12 repelling beads joined by 11 springs into a tree

Classical beads a to l move in three dimensions. Each of the springs ab, bc, bl, cd, de, dg, di, dk, ef, gh, ij has the energy r²/2, and each of the 66 pairs of beads adds 1/r², r being their distance. Springs can cross. Enclose the lowest energy E₀.

Bounds are rounded outwards (lower ones down, upper ones up), the best c down, and energies in other dimensions up. Unless stated otherwise, gaps come from the printed bounds.

For any w > 0, 1/r² ≥ m(w) − wr²/2 with m = √(2w), and equality at w = 2/r⁴. Giving each pair a weight w leaves Σ m(w) plus a quadratic form in the positions, with the matrix Ω = L − L(w), where L is the springs' graph Laplacian and L(w) that of the weights. So Ω ⪰ 0 proves E₀ ≥ Σ m(w).

Equal weights. The degrees are 1, 3, 2, 5, 2, 1, 2, 1, 2, 1, 1, 1, and det(λ − L) = λ(λ − 1)(λ² − 3λ + 1)²(λ⁶ − 15λ⁵ + 81λ⁴ − 197λ³ + 221λ² − 101λ + 12). Its lowest nonzero root, 0.1778, must cover the eigenvalue 12w of L(w), so w = 0.01481 (rounded down) and E₀ ≥ 11.35.

Paths. There are 11, 17, 18, 14, 6 pairs at graph distances D = 1, 2, 3, 4, 5. Try w = c/D⁴. By Cauchy–Schwarz a pair's r² is at most D times the sum of r² along a shortest path, so it loads each spring there by c/D³, shared equally among such paths. The loads, divided by c, are
cd: 1 + 5/8 + 9/27 + 11/64 + 6/125 = 2.1782
de dg di: 1 + 5/8 + 7/27 + 5/64 + 2/125 = 1.9784
bc: 1 + 3/8 + 6/27 + 11/64 + 6/125 = 1.8171
dk: 1 + 4/8 + 4/27 + 2/64 = 1.6794
ab bl: 1 + 2/8 + 1/27 + 4/64 + 3/125 = 1.3735
ef gh ij: 1 + 1/8 + 4/27 + 3/64 + 2/125 = 1.336
Loads up to 1 keep Ω ⪰ 0, so c ≈ 0.4591. The unrounded c gives m ≈ 0.9582, 0.2396, 0.1065, 0.0599, 0.0383 and E₀ ≥ 17.59. Testing Ω directly allows c = 0.588, for 19.91.

Free weights. E is convex in the Gram matrix of the beads, so its minimum in 11 dimensions is easy to find, and its unrounded distances give the best w, here rounded down.
pairs | D | r | w | m | r in 3D
ab bl | 1 | 1.307 | 0.685 | 1.1705 | 1.31
bc | 1 | 1.442 | 0.462 | 0.9612 | 1.45
cd | 1 | 1.577 | 0.323 | 0.8037 | 1.59
de dg di | 1 | 1.506 | 0.388 | 0.8809 | 1.51–1.52
dk | 1 | 1.396 | 0.526 | 1.0257 | 1.40
ef gh ij | 1 | 1.283 | 0.738 | 1.2149 | 1.28–1.29
ac cl | 2 | 2.478 | 0.053 | 0.3256 | 2.48
al | 2 | 2.043 | 0.114 | 0.4775 | 2.03
bd | 2 | 3.019 | 0.024 | 0.2191 | 3.03
ce cg ci | 2 | 2.508 | 0.0505 | 0.3178 | 2.31–2.71
ck | 2 | 2.308 | 0.0704 | 0.3752 | 2.07
df dh dj | 2 | 2.789 | 0.033 | 0.2569 | 2.80
eg ei gi | 2 | 2.376 | 0.0628 | 0.3544 | 2.18–2.58
ek gk ik | 2 | 2.238 | 0.0797 | 0.3992 | 1.99–2.91
ad dl | 3 | 3.968 | 0.00806 | 0.1270 | 3.99
be bg bi | 3 | 3.788 | 0.00971 | 0.1394 | 3.57–4.04
bk | 3 | 3.559 | 0.0124 | 0.1575 | 3.26
cf ch cj | 3 | 3.637 | 0.0114 | 0.1510 | 3.39–3.89
eh ej fg fi gj hi | 3 | 3.474 | 0.0137 | 0.1655 | 3.22–3.72
fk hk jk | 3 | 3.328 | 0.0163 | 0.1806 | 3.02–4.19
ae ag ai el gl il | 4 | 4.668 | 0.00421 | 0.0918 | 4.45–5.19
ak kl | 4 | 4.438 | 0.00515 | 0.1015 | 4.13
bf bh bj | 4 | 4.755 | 0.00391 | 0.0884 | 4.43–5.10
fh fj hj | 4 | 4.388 | 0.00539 | 0.1038 | 4.05–4.72
af ah aj fl hl jl | 5 | 5.550 | 0.0021 | 0.0648 | 5.21–6.32
Ω has the diagonal 0.116, 1.091, 0.853, 2.848, 0.573, 0.155, 0.573, 0.155, 0.573, 0.155, 0.093, 0.116, and exact elimination finds only the positive pivots 0.116, 0.234, 0.166, 0.651, 0.379, 0.003, 0.267, 0.001, 0.02, 0.0004, 0.0003. So E₀ ≥ 21.66. Weights of 14 digits (0.02 s) give 21.67, and with the best of 150 descents in 3D,
21.67 ≤ E₀ ≤ 21.86.

Relative to the upper bound, the gap is 48% with equal weights, 20% with paths, 8.9% with the best c and 0.87% with free weights. The relaxed optimum spans 5 dimensions (numerically), with Σx² = 39.9, 12.5, 12.5, 3.12, 2.09 along its principal axes. The trial has Σx² = 42.9, 16.5, 11.8. Of the gap, from unrounded values, 0.2% is the quadratic form Ω, and the tangents lose 99.8%, led by the rows of ek (43.3%), fk (14.7%) and eg (8.4%). The best energies found in 1D (39.96) and in 2D (22.45) obey the same bound.